Temple and Lehmann bounds for a Coulomb-plus-logarithmic potential for strangeonium in the s wave

In the continuum in three dimensions, H = −2∇² + V(r), in GeV and GeV⁻¹, for two quarks of mass 0.5, with V(r) = −0.3/r + 0.6 ln r. Bound the lowest level E with ℓ = 0, using N-term polynomials in r times r e^(−0.4r) or in r² times r e^(−0.06r²) as reduced radial functions. Errors are relative to the kinetic energy.

Bounds are rounded outwards (lower ones down, upper ones up), and Temple's parameter ρ is rounded down. Errors and the gap come from the printed numbers.

Temple's bound, E ≥ ⟨H⟩ − σ²/(ρ − ⟨H⟩) with σ² = ⟨H²⟩ − ⟨H⟩², follows from (H − E)(H − ρ) ≥ 0. It needs a ρ above ⟨H⟩ and no higher than the rest of this sector's spectrum. Interval arithmetic shows V ≥ 1.5576 − 3.26/r. That Coulomb potential, a constant plus 2[−b/r] with b = 1.63, adds 2[−b²/(2n + 2)²] to that constant for n nodes. It therefore has its second level at 1.5576 + 2[−(1.63/4)²] ≈ 1.2255, so take ρ = 1.22. For reference, node counting gives 0.868446276 < E < 0.868446278, with a kinetic energy near 0.363. The tables give the N-term Ritz upper bound, that state's variance and Temple bound, and Lehmann's lower bound. Brackets give errors from the middle of the node count's interval.

For u = r e^(−0.4r), Hu/u = 1.3/r − 0.32 + 0.6 ln r. ⟨1/r⟩ = 2/5 = 0.4 and ⟨ln r⟩ ≈ 1.145928, so ⟨H⟩ ≈ 0.887557. The square is 1.69/r² − 0.832/r + 0.1024 + 0.36 ln²(r) + 1.56 ln(r)/r − 0.384 ln r, so ⟨H²⟩ ≈ 0.5408000 − 0.3328000 + 0.1024000 + 0.6149105 + 0.4030590 − 0.4400363 ≈ 0.888333 and σ² ≈ 0.100576. Temple subtracts 0.100576/0.332443 ≈ 0.3025.
With u normalized and ru added, the matrices of 1, H and H² are S ≈ [[1, 3.75], [3.75, 18.75]], H ≈ [[0.887557, 3.42834], [3.42834, 20.3292]] and G ≈ [[0.888333, 2.87076], [2.87076, 24.802]]. From the unrounded entries, Ritz's equation is λ² − 2.40178λ + 1.34183 ≈ 0. Lehmann's bound, the best Temple bound in the span, is the root below ρ of det(G − ρH − λ(H − ρS)), here λ² − 5.36484λ + 3.67328 ≈ 0.
N | Ritz | its σ² | its Temple bound | Lehmann
1 | 0.88756 (5.3%) | 0.10058 | 0.585 (78%) | 0.585 (78%)
2 | 0.8842 (4.3%) | 0.1508 | 0.435 (119%) | 0.805 (17%)
3 | 0.8740 (1.5%) | 0.0454 | 0.742 (35%) | 0.848 (5.6%)
4 | 0.86913 (0.19%) | 0.00574 | 0.852 (4.5%) | 0.8651 (0.92%)
6 | 0.8684485 (0.00061%) | 0.0000661 | 0.86826 (0.051%) | 0.86828 (0.046%)
8 | 0.86844689 (0.00017%) | 0.000125 | 0.86809 (0.098%) | 0.86829 (0.043%)
At N = 8 (0.2 s), the Ritz state's innermost 1% of probability carries 98% of σ², and its outermost 1% carries under 1%. The node count's ρ = 1.41 would take Lehmann's bound to 0.868376 (0.019%).

For u = r e^(−0.06r²), Hu/u = −0.3/r + 0.72 − 0.0288r² + 0.6 ln r. ⟨1/r⟩ = 0.4√3/√π ≈ 0.39088201, ⟨r²⟩ = 25/2 = 12.5 and ⟨ln r⟩ ≈ 1.0783768, so ⟨H⟩ ≈ 0.8897615. The square is 0.09/r² − 0.432/r + 0.5184 + 0.01728r − 0.041472r² + 0.00082944r⁴ + 0.36 ln²(r) − 0.36 ln(r)/r + 0.864 ln r − 0.03456r² ln r, so ⟨H²⟩ ≈ 0.0216000 − 0.1688610 + 0.5184000 + 0.0562870 − 0.5184000 + 0.2160000 + 0.5027749 − 0.1085669 + 0.9317175 − 0.6098588 ≈ 0.8410927 and σ² ≈ 0.049417. Temple subtracts 0.049417/0.33024 ≈ 0.1496.
Adding r²u gives S ≈ [[1, 12.5], [12.5, 260.417]], H ≈ [[0.889761, 11.1106], [11.1106, 304.293]] and G ≈ [[0.841093, 10.3598], [10.3598, 402.555]]. From the unrounded entries, Ritz's equation is λ² − 2.47907λ + 1.41410 ≈ 0. Lehmann's is λ² − 2.63810λ + 1.40610 ≈ 0.
N | Ritz | its σ² | its Temple bound | Lehmann
1 | 0.890 (5.9%) | 0.0494 | 0.740 (35%) | 0.740 (35%)
2 | 0.890 (5.9%) | 0.0494 | 0.740 (35%) | 0.741 (35%)
3 | 0.8738 (1.5%) | 0.0288 | 0.790 (22%) | 0.802 (18%)
4 | 0.8730 (1.3%) | 0.0269 | 0.795 (20%) | 0.803 (18%)
6 | 0.8704 (0.54%) | 0.01902 | 0.815 (15%) | 0.821 (13%)
8 | 0.8696 (0.32%) | 0.01493 | 0.826 (12%) | 0.831 (10%)
At N = 8 (1.2 s), the Ritz state's innermost 1% of probability carries 70% of σ², and its outermost 1% carries 2%.

With ρ = 1.22, the tables give at best 0.86829 ≤ E ≤ 0.86844689, a gap of 0.043%.